Spectral gap of a quantum graph with 14 vertices and 15 wires

The wires are BD, DE, DG, FG, FH, HI, HJ, IN of length 1; AB, AC, AI, BL, DF, GM, HK of length 2. The Hamiltonian is −d²/dx², with ψ continuous and outgoing slopes that add up to zero at each vertex, so λ₁ = 0. Bound the gap λ₂. Does an extra wire raise it or lower it?

Bounds are rounded outwards (lower ones down, upper ones up). Percentages and ratios come from the printed bounds.

Cutting AC, BL, DE, GM, HJ, HK or IN disconnects the graph, so rearrangement compares it only with an interval of the same length 22 (Nicaise): λ₂ ≥ π²/484 ≥ 0.0203.

From above, take ψ linear on each wire, with A = 4, B = 0, C = 6, D = −2, E = −2, F = −2, G = −3, H = 0, I = 2, J = 0, K = 0, L = 0, M = −5, N = 2.

wire | ℓ | ∫ψ′² | ∫ψ | ∫ψ²
AB | 2 | 8 | 4 | 32/3
AC | 2 | 2 | 10 | 152/3
AI | 2 | 2 | 6 | 56/3
BD | 1 | 4 | −1 | 4/3
BL | 2 | 0 | 0 | 0
DE | 1 | 0 | −2 | 4
DF | 2 | 0 | −4 | 8
DG | 1 | 1 | −5/2 | 19/3
FG | 1 | 1 | −5/2 | 19/3
FH | 1 | 4 | −1 | 4/3
GM | 2 | 2 | −8 | 98/3
HI | 1 | 4 | 1 | 4/3
HJ | 1 | 0 | 0 | 0
HK | 2 | 0 | 0 | 0
IN | 1 | 0 | 2 | 4
all | 22 | 28 | 2 | 436/3

With its mean removed, λ₂ ≤ 28/(436/3 − 2²/22) = 462/2395 ≤ 0.1930.

On all such functions, ∫ψ′² − 0.18∫ψ² has the diagonal (1.14, 1.7, 0.38, 3.2, 0.94, 2.26, 2.26, 3.2, 2.26, 0.94, 0.38, 0.38, 0.38, 0.94) and the off-diagonals −1.03 for ℓ = 1 and −0.56 for ℓ = 2. Of its pivots 1.14, 1.42, 0.052, 1.69, 0.313, 1.70, −2.10, 3.31, 3.98, 0.608, 0.228, 0.261, 0.116, 0.171, one is negative, so these functions' gap exceeds 0.18. The rest of a general ψ vanishes at the vertices, adds its energy without a cross term, and costs at least π²/4. By Cauchy–Schwarz, 1/λ₂ ≤ 1/0.18 + 4/π², so λ₂ ≥ 0.1677. Dividing the wires into equal elements, the same two arguments give:

length | nodes | lower | upper | width/upper | time
1 | 21 | 0.1810 | 0.1845 | 1.9% | 2 ms
1/2 | 43 | 0.18154 | 0.18238 | 0.46% | 4 ms
1/4 | 87 | 0.18165 | 0.18187 | 0.12% | 8 ms
1/8 | 175 | 0.181680 | 0.181734 | 0.030% | 20 ms

On a wire of length ℓ, a solution of energy k² is fixed by its end values, which allows an exact count. The number of levels below k² is Σ⌊kℓ/π⌋ plus the number of negative Gaussian pivots of the vertex matrix with diagonal Σ cot kℓ and off-diagonals −1/sin kℓ.

Here every kℓ is below π, so only the pivots count.

k | pivots, A to N | count
0.42625 | 2.62, 3.28, 0.063, 1.80, −1.05, 7.34, 11.9, 6.67, 7.93, 1.32, 0.432, 0.534, 0.079, 0.00012 | 1
0.42626 | 2.62, 3.28, 0.063, 1.80, −1.05, 7.33, 11.9, 6.67, 7.93, 1.32, 0.431, 0.534, 0.079, −0.00090 | 2

The count alone gives 0.1816890 ≤ λ₂ ≤ 0.1816976, and its lower bound is 9.0 times the first one.

An extra wire adds both a connection and some length. The same count is repeated for four of the 91 pairs of vertices, starting where the trial ψ differs most.

added | ℓ | trial ψ at its vertices | new λ₂ ≥ | new λ₂ ≤ | change of midpoint
CM | 1 | 6, −5 | 0.19628 | 0.19629 | +8.0%
CM | 3 | 6, −5 | 0.17252 | 0.17253 | −5.0%
CM | 8 | 6, −5 | 0.084922 | 0.084923 | −53%
AJ | 1 | 4, 0 | 0.18238 | 0.18240 | +0.38%
AJ | 3 | 4, 0 | 0.16747 | 0.16748 | −7.8%
AJ | 8 | 4, 0 | 0.11128 | 0.11129 | −39%
BN | 1 | 0, 2 | 0.18152 | 0.18153 | −0.09%
BN | 3 | 0, 2 | 0.17854 | 0.17855 | −1.7%
BN | 8 | 0, 2 | 0.12485 | 0.12486 | −31%
BJ | 1 | 0, 0 | 0.18182 | 0.18183 | +0.07%
BJ | 3 | 0, 0 | 0.18177 | 0.18178 | +0.04%
BJ | 8 | 0, 0 | 0.13570 | 0.13571 | −25%

Among these, the largest rise is 8.0%, for CM of length 1, and the largest fall is 53%, for CM of length 8.